Seven bosons on Haldane's sphere at 2l = 23 with V₀ and V₂ repulsion

N = 7 bosons share the 24 orbitals of one Landau level on a sphere, a finite shell with l = 23/2. That is one flux quantum below the value 2l = 4 N − 4 of Laughlin's ν = 1/4 state. With n_m the number of pairs of angular momentum 2l − m (m even), and Haldane's pseudopotentials V_m as coefficients,
H = n₀ + 0.1 n₂.
Bound the ground-state energy E.

After allowing for any numerical error, bounds are rounded outwards (lower ones down, upper ones up). Gaps come from the printed numbers.

The 12 numbers n_m ≥ 0 sum to 21. Spread evenly over the pair states they give 3.591, the mean energy of all 2,035,800 states. The occupations 100010000020000000200001 of the L_z orbitals give E ≤ 1.413. An unrestricted condensate (0.2 s) gives E ≤ 2.477. The best vector in 38,882 occupation states (5 s) gives E ≤ 0.047. Gaps to the best upper bound are given as shares of the 3.544 gained below that mean.

Minimizing ⟨H⟩ over mean n_m, under conditions that every state obeys, bounds E from below. The rank-k density multipole has the square G_k = 7 + 2 Σ R_k(m) n_m ≥ 0, where the 6j symbol in R_k(m) = 24(−1)^m{23/2 23/2 23−m; 23/2 23/2 k} makes it a polynomial in x = (23 − m)(24 − m)/287.5 − 1: R₁ = x, R₂ = (1725 x² + 6 x − 575)/1144.
The G_k with k ≤ 8 leave the bound at the trivial 0. So does the full linear program, which leaves a gap of 1.3%.

In all, 0.000 ≤ E ≤ 0.047. The lower bound doesn't even rule out a zero-energy state.

The mean n_m for m ≤ 18 at each optimum, and the structure factor from all the unrounded n_m (uncertified):
m | x | spread evenly | linear program | best trial
0 | 0.92 | 3.29 | 0 | 0.00
2 | 0.61 | 3.01 | 0 | 0.47
4 | 0.32 | 2.73 | 7.44 | 6.15
6 | 0.06 | 2.45 | 0 | 3.75
8 | −0.17 | 2.17 | 8.57 | 2.28
10 | −0.37 | 1.89 | 0 | 1.67
12 | −0.54 | 1.61 | 0 | 1.69
14 | −0.69 | 1.33 | 0 | 1.70
16 | −0.81 | 1.05 | 2.03 | 1.46
18 | −0.90 | 0.77 | 0 | 1.03
G_k/7 for k = 1, …, 12, linear program: 0, 0.15, 0, 2.12, 0.94, 1.04, 1.48, 0.60, 0, 0.74, 2.35, 1.74.
Best trial: 0.02, 0.11, 0.43, 1.26, 1.63, 1.09, 0.78, 0.71, 0.84, 1.09, 1.32, 1.45.

With the same H and other fluxes, these conditions give only E ≥ 0, and the upper bounds are 0.116 at 2l = 21, 0.081 at 2l = 22, 0.047 at 2l = 23 and 0.001 at 2l = 24.
The cusp E(22) + E(24) − 2E(23) lies between −0.094 and 0.082, which leaves its sign open.